Bose–Hubbard model on the stacked kagome lattice at fixed chemical potential: moment bootstrap

Each site of the infinite stacked kagome lattice (kagome layers directly above one another) holds any number of bosons, n = b†b. A site has 4 in-plane bonds and 2 interlayer bonds.
H = −Σ_in-plane (b_i†b_j + h.c.) − 0.1 Σ_interlayer (b_i†b_j + h.c.) + 15 Σ n_i(n_i − 1) − 21 Σ n_i.
Bound e, the lowest energy per site over all particle numbers.

Bounds and proved ranges are rounded outwards (lower ends down, upper ends up). Gaps come from the rounded bounds.

For a first lower bound, dropping (b_i − b_j)†(b_i − b_j) ≥ 0 from every bond leaves 15n(n − 1) − 25.2n on each site. For n = 0, 1, 2, … this convex function starts 0, −25.2, −20.4, 14.4, so e ≥ −25.2.

Trial states give the upper bounds −21.050 from a mean-field product with ⟨n⟩ = 1.06 and |⟨b⟩| = 0.44; −21.165 from a product of clusters of 3 sites. A pair gas starts from n = 1 everywhere, with energy −21. Exciting a bond to the normalized first-order correction to its two sites costs Δ = 30, with matrix element τ = 2 and 0.2 on in-plane and interlayer bonds. Let ψ be the square root of a distribution that excites disjoint bonds with weight y² each, y = 0.065 and 0.0064. As ψ ≥ 0 and no off-diagonal element of H is positive, other hops can be dropped, and a bond that is excited with probability w adds at most w(Δ − 2τ/y). The monomer–dimer recursion gives w ≥ 0.004103 and 0.00003962. With 2 and 1 bonds per site that adds at most −0.260, so e ≤ −21.260.

The bootstrap works with the moments of a large periodic lattice's ground state, which stays a ground state when averaged over the space group, complex conjugation and the global phase. Let 1 be a neighbour of site 0 across an in-plane bond and 2 be a neighbour across an interlayer bond, and average over the choices. Then
e = −21⟨n⟩ + 15⟨b†²b²⟩ − 4⟨b₀†b₁⟩ − 0.2⟨b₀†b₂⟩.
Minimizing this under constraints that the ground state obeys gives a lower bound. For any operators O, the matrix ⟨O†O′⟩ is positive (positivity), and ⟨[H, O]⟩ = 0 (stationarity). As no O can lower the energy, the matrix G(O, O′) = ½⟨O†[H, O′] + O′†[H, O]⟩ is positive too (stability). For example,
G(b, b) = 21⟨n⟩ − 30⟨b†²b²⟩ + 4⟨b₀†b₁⟩ + 0.2⟨b₀†b₂⟩
G(b†, b†) = −21 + 39⟨n⟩ + 30⟨b†²b²⟩ − 4⟨b₀†b₁⟩ − 0.2⟨b₀†b₂⟩
G(n, n) = 4⟨b₀†b₁⟩ + 0.2⟨b₀†b₂⟩
G(b², b²) = 12⟨b†²b²⟩ − 60⟨b†³b³⟩ + 8⟨b₀†²b₀b₁⟩ + 0.4⟨b₀†²b₀b₂⟩
G(b†b², b†b²) = −9⟨b†²b²⟩ − 69⟨b†³b³⟩ − 30⟨b†⁴b⁴⟩ + 8⟨b₀†²b₀b₁⟩ + 0.4⟨b₀†²b₀b₂⟩ + 4⟨b₀†³b₀²b₁⟩ + 0.2⟨b₀†³b₀²b₂⟩
G(b†², b†²) = −24 + 312⟨n⟩ + 348⟨b†²b²⟩ + 60⟨b†³b³⟩ − 16⟨b₀†b₁⟩ − 0.8⟨b₀†b₂⟩ − 8⟨b₀†²b₀b₁⟩ − 0.4⟨b₀†²b₀b₂⟩
G(b, b†b²) = −9⟨b†²b²⟩ − 30⟨b†³b³⟩ + 4⟨b₀†²b₀b₁⟩ + 0.2⟨b₀†²b₀b₂⟩

The first rung is positivity for the operators 1, b₀², b₀³, and b, b† and n on site 0 and its 6 neighbours. Later rungs add stationarity and stability, which grow with the moments in use, and these groups of operators with their adjoints (not counting any that the first rung has):
hops (12 operators): b_i†b_j, n_j on bonds at site 0
far (36 operators): b within two steps
cubics (62 operators): b_i, n_i b_i, n_i b_j, b_i†b_j² on the hops' bonds
pairs (25 operators): b_i², b_i b_j there
quartics (37 operators): b_i†²b_i², b_i†²b_i b_j, n_i n_j there
integers: ⟨O†(n₀ − m)(n₀ − m − 1)O′⟩ is positive, for m = 0…3 and O of degree 2 or less
Each dual certificate is checked in interval arithmetic. Its residual is controlled by a priori bounds ⟨b†ᵏbᵏ⟩ ≤ 1.9, 1.6, 0.63, 0.22, … for k = 1, 2, …, which follow from G(bᵏ, bᵏ) ≥ 0.

Each row keeps the earlier constraints. Where there was a choice, the first column shows the gap that each candidate would leave, and the best was taken. Gaps to −21.260 are relative to the size of the best trial state's retained hopping energy, which is 0.507.
gap if added | added | moments | largest matrix | e ≥ | gap | seconds (other candidates excluded)
– | first rung | 15 | 8 | −26.935 | 1119% | 0.03
– | stationarity and stability | 28 | 8 | −26.935 | 1119% | 0.03
hops 239%, far 1119%, cubics 346%, pairs 1119%, quartics 467%, integers 777% | hops | 153 | 20 | −22.473 | 239% | 0.1
far 239%, cubics 225%, pairs 236%, quartics 47%, integers 239%* | quartics | 372 | 57 | −21.499 | 47% | 0.5
far 47%, cubics 38%, pairs 47%, integers 44% | cubics | 1021 | 57 | −21.451 | 38% | 5
far 33%, pairs 38%, integers 35% | far | 1500 | 57 | −21.425 | 33% | 12
pairs 33%, integers 29% | integers | 1500 | 57 | −21.406 | 29% | 12
– | pairs | 1500 | 57 | −21.403 | 28% | 13
The last rung has 132 stationarity equations. Its gap is 181% without stability, 92%* without quartics, 44% without cubics, 38% without hops, 35% without far, 33% without integers, 32% without stationarity and 29% without pairs. An asterisk means that the solver stalled short of the optimum, and the entry is the best that was certified with those constraints or some of them.

Some optimal moments of the first and last rungs follow. They are uncertified, and quantities at an optimum use their unrounded values. Extremizing a moment on the last rung, with the energy held below the best trial state's, proves a range for it. A dash marks a first-rung moment that isn't in e, or a range that wasn't calculated.
moment | first rung | last rung | proved range
⟨n⟩ | 1.34 | 1.10 | 0.99 to 1.18
⟨b†²b²⟩ | 0.46 | 0.23 | 0.01 to 0.38
⟨b₀†b₁⟩ | 1.34 | 0.42 | 0.12 to 0.56
⟨b₀†b₂⟩ | 1.340 | 0.303 | –
⟨n₀n₁⟩ | – | 1.190 | –
⟨b†³b³⟩ | – | 0.002 | –
At the last optimum, G(b, b†b²)² ≤ G(b, b) G(b†b², b†b²) reads 0.773² ≤ 18.0 × 0.532. The bounds leave open whether the density is exactly 1. In all, −21.403 ≤ e ≤ −21.260. Fitted to the last rung's moments, the operator A ≈ b₀ + 7.33n₀b₀ − 0.45 Σ_in-plane b_j − 0.22 Σ_interlayer b_j + 0.028n₀ Σ_in-plane b_j + 0.16n₀ Σ_interlayer b_j − 1.39 Σ_in-plane n_j b_j − 0.36 Σ_interlayer n_j b_j has ⟨A†A⟩ = 0.037 before rounding, against 1.1 for its first term alone, so its square is a nearly tight constraint.

With stationarity, stability, hops, quartics and cubics added, at other chemical potentials:
coefficient of Σ n | e ≥ | trial state's e | ⟨n⟩
−6 | −6.48 | −6.26 | 0.86 to 1.01
−27/2 | −13.90 | −13.76 | 0.969 to 1.020
−57/2 | −31.28 | −30.59 | 1.25 to 1.76
−36 | −44.28 | −43.13 | 1.58 to 2.04